Testing a bound from the variance for a sextic single well

(a) A particle on the line has H = −d²/dx² + V with V = x⁶/4 + x⁴/2 + 2x³ (ħ²/2m = 1). E₀ is its lowest energy. The state ψ = φ = e^(−x²) has mean energy η and variance σ². Let C = η − σ²/4, which is Temple's formula with the gap above φ in the harmonic problem whose lowest state is φ. Prove or refute the claim E₀ ≥ C.
(b) A particle on the line has H = −d²/dx² + V with V = x⁶/2 + x⁴/2 + 2x³ (ħ²/2m = 1). Let C = η − σ. The rest is as in (a).

Bounds are rounded outwards (lower ones down, upper ones up), energy variances are rounded up, and in the proof C is rounded towards E₀. Percentages come from the rounded numbers as printed.

(a) For ψ = φ = e^(−x²), (H − 1)ψ = (x⁶/4 + x⁴/2 + 2x³ − 4x² + 1)φ. Averaging over the normalized φ², x is Gaussian with mean 0 and variance 1/4, so ⟨x²⟩ = 1/4, ⟨x³⟩ = 0, ⟨x⁴⟩ = 3/16, ⟨x⁵⟩ = 0, ⟨x⁶⟩ = 15/64, ⟨x⁷⟩ = 0, ⟨x⁸⟩ = 105/256, ⟨x⁹⟩ = 0, ⟨x¹⁰⟩ = 945/1024 and ⟨x¹²⟩ = 10395/4096. Then
  (ψ, (H − 1)ψ) = ⟨x⁶/4 + x⁴/2 + 2x³ − 4x² + 1⟩ = 15/256 + 3/32 − 1 + 1 = 39/256
  ‖(H − 1)ψ‖² = ⟨x¹²/16 + x¹⁰/4 + x⁹ − 7x⁸/4 + 2x⁷ + x⁶/2 − 16x⁵ + 17x⁴ + 4x³ − 8x² + 1⟩ = 10395/65536 + 945/4096 − 735/1024 + 15/128 + 51/16 − 2 + 1 = 129515/65536
so η = 1 + 39/256 = 295/256 and σ² = 129515/65536 − (39/256)² < 1.96. Exactly, σ² = 63997/32768, so C = 295/256 − (63997/32768)/4 > 0.66. Temple's inequality would need a proof that the rest of the spectrum lies above 295/256 + 4 = 1319/256.

Take ψ = φ = e^(−3(x + 1/2)²/4), so that ψ′/φ = −3x/2 − 3/4. Averaging over the normalized φ², x is Gaussian with mean −1/2 and variance 1/3, so ⟨x⟩ = −1/2, ⟨x²⟩ = 7/12, ⟨x³⟩ = −5/8, ⟨x⁴⟩ = 43/48 and ⟨x⁶⟩ = 1229/576. Then
  kinetic = ⟨9x²/4 + 9x/4 + 9/16⟩ = 21/16 − 9/8 + 9/16 = 3/4
  potential = ⟨x⁶/4 + x⁴/2 + 2x³⟩ = 1229/2304 + 43/96 − 5/4 = −619/2304
and E₀ ≤ 3/4 − 619/2304 = 1109/2304 < 0.49. That is less than C, so the claim is false.

A valid lower bound. For real W(x), integrating ‖ψ′ + Wψ‖² by parts gives H = A†A + U, with A = d/dx + W and U = V + W′ − W². As A†A ≥ 0, E₀ ≥ inf U, and a number lies under U if the difference can be written with no negative term. With W = bx³ + a, U = (1/4 − b²)x⁶ + x⁴/2 + (2 − 2ab)x³ + 3bx² − a², and inf U is largest near a = 0.227 and b = 0.464. For W = x³/2 + 1/3,
  W′ = 3x²/2 and W² = x⁶/4 + x³/3 + 1/9
  U = x⁴/2 + 5x³/3 + 3x²/2 − 1/9
  U + 1/9 = x⁴/2 + 5x³/3 + 3x²/2 = (1/2)x²(x + 5/3)² + x²/9 ≥ 0
so E₀ ≥ −1/9 > −0.12.

So −0.12 ≤ E₀ ≤ 0.49, a gap of 30% of the zero-point energy (2.05). Numerically (uncertified) E₀ ≈ 0.285. On the same scale the lower bound misses it by 20%, and the upper by 10%. C ≈ 0.664 lies above the numerical E₀ by 18% of that scale. The next level is near 2.78, against η ≈ 1.15.

(b) For ψ = φ = e^(−x²), (H − 1)ψ = (x⁶/2 + x⁴/2 + 2x³ − 4x² + 1)φ. Averaging over the normalized φ², x is Gaussian with mean 0 and variance 1/4, so ⟨x²⟩ = 1/4, ⟨x³⟩ = 0, ⟨x⁴⟩ = 3/16, ⟨x⁵⟩ = 0, ⟨x⁶⟩ = 15/64, ⟨x⁷⟩ = 0, ⟨x⁸⟩ = 105/256, ⟨x⁹⟩ = 0, ⟨x¹⁰⟩ = 945/1024 and ⟨x¹²⟩ = 10395/4096. Then
  (ψ, (H − 1)ψ) = ⟨x⁶/2 + x⁴/2 + 2x³ − 4x² + 1⟩ = 15/128 + 3/32 − 1 + 1 = 27/128
  ‖(H − 1)ψ‖² = ⟨x¹²/4 + x¹⁰/2 + 2x⁹ − 15x⁸/4 + 2x⁷ + x⁶ − 16x⁵ + 17x⁴ + 4x³ − 8x² + 1⟩ = 10395/16384 + 945/2048 − 1575/1024 + 15/64 + 51/16 − 2 + 1 = 32435/16384
so η = 1 + 27/128 = 155/128 and σ² = 32435/16384 − (27/128)² < 1.94. Exactly, σ² = 15853/8192, so C = 155/128 − √(15853/8192) < −0.18. Some point of the spectrum lies within σ of η, but it need not be the lowest.

With W = ax³, U = (1/2 − a²)x⁶ + x⁴/2 + 2x³ + 3ax², and inf U is largest near a = 0.389. For W = x³/2,
  W′ = 3x²/2 and W² = x⁶/4
  U = x⁶/4 + x⁴/2 + 2x³ + 3x²/2
  U = (1/4)x²(x² − 1)² + x²(x + 1)² + x²/4 ≥ 0
so E₀ ≥ 0. That exceeds C, so the claim is true here.

Upper bound. The mean energy of any trial state is at least E₀. Take ψ = φ = e^(−(x + 1/2)²), so that ψ′/φ = −2x − 1. Averaging over the normalized φ², x is Gaussian with mean −1/2 and variance 1/4, so ⟨x⟩ = −1/2, ⟨x²⟩ = 1/2, ⟨x³⟩ = −1/2, ⟨x⁴⟩ = 5/8 and ⟨x⁶⟩ = 19/16. Then
  kinetic = ⟨4x² + 4x + 1⟩ = 2 − 2 + 1 = 1
  potential = ⟨x⁶/2 + x⁴/2 + 2x³⟩ = 19/32 + 5/16 − 1 = −3/32
and E₀ ≤ 1 − 3/32 = 29/32 < 0.91.

So 0.00 ≤ E₀ ≤ 0.91, a gap of 51% of the zero-point energy (1.77). Numerically (uncertified) E₀ ≈ 0.728. On the same scale the lower bound misses it by 41%, and the upper by 10%. C ≈ −0.180 lies below the numerical E₀ by 51% of that scale. The next level is near 3.56, against η ≈ 1.21.